A wire network of eight cells at flux 3/8 per square

1 1 2 ·
1 1 3 ·
4 4 5 6
7 8 5 ·

Equal digits mark the unit squares of one cell, and thin wires follow the cells' outlines. With f = 3/8 flux quanta per square, bound the lowest eigenvalue λ of (−i d/ds − a)², where a is the vector potential along a wire and junctions are Kirchhoff. In a superconductor, λ sets the Little–Parks shift of Tc.

Bounds are rounded outwards (lower ones down, upper ones up). Percentages come from the printed bounds.

From the picture's lower left corner, the junctions are at A(2, 4), B(2, 3), C(3, 3), D(0, 2), E(2, 2), F(3, 2), G(0, 1), H(1, 1), I(2, 1), J(3, 1), K(1, 0), L(2, 0). A ring of length P whose flux is δ from an integer costs at least (2πδ/P)². Share out each wire's kinetic energy among rings:

cells enclosed | wires | P | flux | level | share | share×level ≥
1 | AB AD BE DE | 8 | 3/2 | π²/64 | 1/2 | 0.0771
2 | AB AC BC | 4 | 3/8 | 9π²/256 | 1/4 | 0.0867
3 | BC BE CF EF | 4 | 3/8 | 9π²/256 | 1/4 | 0.0867
6 | FJ FJ′ | 4 | 3/8 | 9π²/256 | 1/4 | 0.0867
7 | GH GK HK | 4 | 3/8 | 9π²/256 | 1/4 | 0.0867
8 | HI HK IL KL | 4 | 3/8 | 9π²/256 | 1/4 | 0.0867
4, 5 | DE DG EF FJ GH HI IL JL | 10 | 3/2 | π²/100 | 1/4 | 0.0246
1, 3, 4 | AB AD BC CF DG EF EI GH HI | 12 | 21/8 | π²/256 | 1/4 | 0.0096
3, 5, 6 | BC BE CF EI FJ′ IL JL | 10 | 3/2 | π²/100 | 1/4 | 0.0246
4, 7, 8 | DE DG EI GK IL KL | 8 | 3/2 | π²/64 | 1/4 | 0.0385
5, 6, 8 | EF EI FJ′ HI HK JL KL | 10 | 3/2 | π²/100 | 1/4 | 0.0246
1, 2, 3, 4, 5, 7, 8 | AC AD CF DG FJ GK JL KL | 14 | 9/2 | π²/196 | 1/4 | 0.0125

No wire's shares may exceed 1 in all, and each wire collects share×level from every ring through it. The phase θ is for later.

wire | cells beside it | ℓ | θ = 2πf∫x dy | share used | cost per probability
AB | 1, 2 | 1 | −3π/2 | 1 | 0.0771 + 0.0867 + 0.0096 = 0.1734
AC | 2 | 2 | −9π/4 | 1/2 | 0.0867 + 0.0125 = 0.0992
AD | 1 | 4 | 0 | 1 | 0.0771 + 0.0096 + 0.0125 = 0.0992
BC | 2, 3 | 1 | 0 | 1 | 0.0867 + 0.0867 + 0.0096 + 0.0246 = 0.2076
BE | 1, 3 | 1 | −3π/2 | 1 | 0.0771 + 0.0867 + 0.0246 = 0.1884
CF | 3 | 1 | −9π/4 | 1 | 0.0867 + 0.0096 + 0.0246 + 0.0125 = 0.1334
DE | 1, 4 | 2 | 0 | 1 | 0.0771 + 0.0246 + 0.0385 = 0.1402
DG | 4 | 1 | 0 | 1 | 0.0246 + 0.0096 + 0.0385 + 0.0125 = 0.0852
EF | 3, 5 | 1 | 0 | 1 | 0.0867 + 0.0246 + 0.0096 + 0.0246 = 0.1455
EI | 4, 5 | 1 | −3π/2 | 1 | 0.0096 + 0.0246 + 0.0385 + 0.0246 = 0.0973
FJ | 5, 6 | 1 | −9π/4 | 3/4 | 0.0867 + 0.0246 + 0.0125 = 0.1238
FJ′ | 6 | 3 | −3π | 3/4 | 0.0867 + 0.0246 + 0.0246 = 0.1359
GH | 4, 7 | 1 | 0 | 3/4 | 0.0867 + 0.0246 + 0.0096 = 0.1209
GK | 7 | 2 | 0 | 3/4 | 0.0867 + 0.0385 + 0.0125 = 0.1377
HI | 4, 8 | 1 | 0 | 1 | 0.0867 + 0.0246 + 0.0096 + 0.0246 = 0.1455
HK | 7, 8 | 1 | −3π/4 | 3/4 | 0.0867 + 0.0867 + 0.0246 = 0.1980
IL | 5, 8 | 1 | −3π/2 | 1 | 0.0867 + 0.0246 + 0.0246 + 0.0385 = 0.1744
JL | 5 | 2 | −9π/4 | 1 | 0.0246 + 0.0246 + 0.0246 + 0.0125 = 0.0863
KL | 8 | 1 | 0 | 1 | 0.0867 + 0.0385 + 0.0246 + 0.0125 = 0.1623

The cheapest wire bounds the whole, so λ ≥ 0.0852, set by DG. From above, London's trial state has constant modulus. If its phase winds (2, 0, 0, 1, 1, 0, 0, 0) times around the cells, its loop currents 2πj obey Kirchhoff's equations, with lengths as resistances and winding − flux as the source:

8j₁ − j₂ − j₃ − 2j₄ = 2 − 3/2
−j₁ + 4j₂ − j₃ = −3/8
−j₁ − j₂ + 4j₃ − j₅ = −3/8
−2j₁ + 6j₄ − j₅ − j₇ − j₈ = 1 − 3/4
−j₃ − j₄ + 6j₅ − j₆ − j₈ = 1 − 3/4
−j₅ + 4j₆ = −3/8
−j₄ + 4j₇ − j₈ = −3/8
−j₄ − j₅ − j₇ + 4j₈ = −3/8

Thus j ≈ (0.03633, −0.11376, −0.11636, 0.01037, −0.01300, −0.09700, −0.12241, −0.12501), and Σj×(right side) ≈ 0.23296. Times 4π², over the total length 28, this gives λ ≤ 0.3285. The windings (1, 1, 0, 1, 1, 0, 0, 0) give the next-lowest value, 0.3765.

Solving on each wire gives an exact count. The levels below k² number Σ⌊kℓ/π⌋ plus the negative pivots of the Hermitian matrix with diagonal Σ cot kℓ and off-diagonals −Σexp(iθ)/sin kℓ.

Here every kℓ is below π, so only the pivots count.

k | pivots, A to L | count
0.4654 | 2.44, 3.94, 3.41, 1.66, 4.95, 4.00, 1.45, 2.54, 2.52, 1.83, 0.599, 0.025 | 0
0.4655 | 2.44, 3.93, 3.41, 1.66, 4.95, 3.99, 1.44, 2.53, 2.51, 1.82, 0.555, −0.134 | 1

The count gives 0.216597 ≤ λ ≤ 0.216691. The rings reach 39% of that upper bound, and London's exceeds it by 52%.

The three methods at this and other fields:

flux f | rings' bound, best shares | λ | London's bound | windings
1/12 | 0.0396 | 0.0837 to 0.0838 | 0.105 | (1, 0, 0, 0, 0, 0, 0, 0)
1/6 | 0.0605 | 0.122 to 0.123 | 0.165 | (1, 0, 0, 0, 1, 0, 0, 0)
1/4 | 0.0887 | 0.159 to 0.160 | 0.206 | (1, 0, 0, 1, 1, 0, 0, 0)
1/3 | 0.0537 | 0.202 to 0.203 | 0.306 | (2, 0, 0, 1, 1, 0, 0, 0)
3/8 | 0.0886 | 0.216597 to 0.216691 | 0.329 | (2, 0, 0, 1, 1, 0, 0, 0)
5/12 | 0.0735 | 0.213 to 0.214 | 0.391 | (2, 0, 0, 1, 1, 0, 1, 0)
1/2 | 0.0850 | 0.174 to 0.175 | 0.372 | (2, 0, 1, 1, 1, 0, 0, 1)